A ground-state bootstrap for a spin-½ chain with XXZ, XX and XZ terms

Each site n ∈ ℤ has a spin ½, with Pauli matrices Xₙ, Yₙ, Zₙ, and

H = Σₙ [−XₙXₙ₊₁Zₙ₊₂ − 1.5 XₙXₙ₊₁ + XₙZₙ₊₁].

Without a trial state, bound ⟨ZₙZₙ₊₁⟩ and the energy per site, e, in every translation-invariant ground state.

Bounds are rounded outwards (lower ones down, upper ones up). Widths and percentages come from the printed bounds.

A ground state is stationary and no local operator A can lower its energy, so ⟨[H, A]⟩ = 0 and ⟨A†[H, A]⟩ ≥ 0. Here

[H, Xₙ] = 2i(Xₙ₋₁Yₙ − Xₙ₋₂Xₙ₋₁Yₙ),
[H, Yₙ] = 2i(−Xₙ₋₁Xₙ − 1.5Xₙ₋₁Zₙ − 1.5ZₙXₙ₊₁ + ZₙZₙ₊₁ + Xₙ₋₂Xₙ₋₁Xₙ − Xₙ₋₁ZₙZₙ₊₁ − ZₙXₙ₊₁Zₙ₊₂),
[H, Zₙ] = 2i(1.5Xₙ₋₁Yₙ + 1.5YₙXₙ₊₁ − YₙZₙ₊₁ + Xₙ₋₁YₙZₙ₊₁ + YₙXₙ₊₁Zₙ₊₂).

A semidefinite program over locally translation-invariant density matrices on four spins gives only ⟨ZₙZₙ₊₁⟩ ≥ −1. Each line adds one equation, or the real part of one inequality, rescaled and with its strings translated to the origin. It was picked for its gain and brevity, from up to 12 violated ones tried at that step. Its value at the previous optimum and the program's new bound follow.
- A = Z₁ − Z₂ − 2iY₁X₂: ⟨4Z₁ − 18X₁X₂ + 6X₁Z₂ − 3Y₁Y₂ − 6Z₁Z₂ + 6X₁X₃ − 12X₁X₂Z₃ − 2Y₁Y₂Z₃ − 4Z₁Z₂Z₃⟩ ≤ −6 (was 6.00), and now ⟨ZₙZₙ₊₁⟩ ≥ −0.818.
- A = Z₁Y₂X₃: ⟨3Z₁Z₂ + 2Y₁Z₂Y₃ + 2Z₁Z₂Z₄ − 3X₁Y₂Y₃X₄⟩ = 0 (was −5.15), and now ⟨ZₙZₙ₊₁⟩ ≥ −0.752.
- A = Y₁X₂: ⟨3Z₁ + 2Z₁Z₃ + 2X₁X₂X₃ + 3X₁Z₂X₃ − 2X₁X₂X₃X₄⟩ = 0 (was 1.96), and now ⟨ZₙZₙ₊₁⟩ ≥ −0.643.
- A = Y₁: ⟨2X₁X₂ + 3X₁Z₂ + 3Z₁X₂ − 2Z₁Z₂ − 2X₁X₂X₃ + 2X₁Z₂Z₃ + 2Z₁X₂Z₃⟩ = 0 (was 2.56), and now ⟨ZₙZₙ₊₁⟩ ≥ −0.588.

Starting afresh from ⟨ZₙZₙ₊₁⟩ ≤ 1:
- A = 2X₁ − 2Z₁ + iX₁Y₂: ⟨13X₁X₂ − 2X₁Z₂ + 5Z₁X₂ − 12Z₁Z₂ + 2X₁X₂X₃ + 16X₁X₂Z₃ + 4X₁Z₂X₃ + 6X₁Z₂Z₃ + 6Z₁X₂Z₃ − 4Z₁Z₂Z₃⟩ ≥ 0 (was −12.00), and now ⟨ZₙZₙ₊₁⟩ ≤ 0.845.
- A = 2Z₁ + Z₂ − 2iY₁X₂: ⟨8Z₁ − 27X₁X₂ + 9X₁Z₂ + 6Y₁Y₂ + 6Z₁Z₂ + 12X₁X₃ − 18X₁X₂Z₃ + 4Y₁Y₂Z₃ + 4Z₁Z₂Z₃⟩ ≤ −12 (was −3.25), and now ⟨ZₙZₙ₊₁⟩ ≤ 0.800.
- A = Y₁Z₂: ⟨2Z₁ − 2X₁Z₂ − 2X₁X₂Z₃ − 3X₁Z₂Z₃ + 3Y₁Y₂X₃ − 2Y₁Y₂Z₃ + 2X₁X₂X₃Z₄ + 2Y₁Y₂X₃Z₄⟩ = 0 (was −2.06), and now ⟨ZₙZₙ₊₁⟩ ≤ 0.770.
- A = Y₁: ⟨2X₁X₂ + 3X₁Z₂ + 3Z₁X₂ − 2Z₁Z₂ − 2X₁X₂X₃ + 2X₁Z₂Z₃ + 2Z₁X₂Z₃⟩ = 0 (was −1.06), and now ⟨ZₙZₙ₊₁⟩ ≤ 0.749.

Starting afresh from e ≤ 1.781:
- A = 2Y₁ + iZ₁X₂: ⟨4Z₁ − 15X₁X₂ + 8X₁Z₂ + 6X₁X₃ − 13X₁X₂Z₃⟩ ≤ −6 (was 24.20), and now e ≤ 0.119.
- A = Y₁Z₂ + 2Z₁Y₂: ⟨15X₁X₂ − 7X₁Z₂ + 12X₁X₃ − 4X₁Z₃ + 7X₁X₂Z₃ + 4X₁X₃Z₄⟩ ≥ 0 (was −9.14), and now e ≤ −0.103.
- A = 2Y₁ + iZ₁ − 2iZ₁Z₂: ⟨4Z₁ + 23X₁X₂ − 21X₁Z₂ + 8X₁Z₃ + 16X₁X₂Z₃⟩ ≥ 8 (was −1.36), and now e ≤ −0.307.

The state may be averaged over complex conjugation and over the Pauli strings that commute with H, which settles many equations. With the remaining ones that fit the window (for single strings A within it), and the inequalities of all A on k adjacent spins, the bounds are as follows. Widths are those of e, relative to the estimate |e| ≈ 1.992 from the trial state below.

spins | k | equations | ⟨ZₙZₙ₊₁⟩ | e | width / |e| | time
3 | 1 | 1 | −0.954 to 0.947 | −2.059 to 0.199 | 113% | 0.08 s
4 | 2 | 6 | −0.491 to 0.493 | −2.001 to −0.747 | 63% | 0.2 s
5 | 3 | 28 | −0.002 to 0.088 | −1.9922 to −1.499 | 25% | 2 s
6 | 3 | 121 | −0.001 to 0.083 | −1.9921 to −1.499 | 25% | 46 s

A matrix-product state of bond dimension 16 has ⟨ZₙZₙ₊₁⟩ = 0.0814 and proves e ≤ −1.992. On five spins:

conditions | ⟨ZₙZₙ₊₁⟩
equations only | −0.528 to 0.721
equations, k = 1 | −0.524 to 0.665
equations, k = 2 | −0.394 to 0.397
equations, k = 3 | −0.002 to 0.088
e ≤ −1.992 only | 0.050 to 0.108
equations, k = 3, e ≤ −1.992 | 0.0801 to 0.0820

The interval from commutators, of width 0.090, is 1.6 times wider than the one from the trial energy, of width 0.058. On five spins positivity alone gives e ≥ −1.9932, and commutators raise that to −1.9922, closing about 83% of its gap to −1.992. Without a trial state, the best bounds are −0.001 ≤ ⟨ZₙZₙ₊₁⟩ ≤ 0.083 and −1.9921 ≤ e ≤ −1.499. They come from the first table's row for six spins. The programs' certificates are not printed.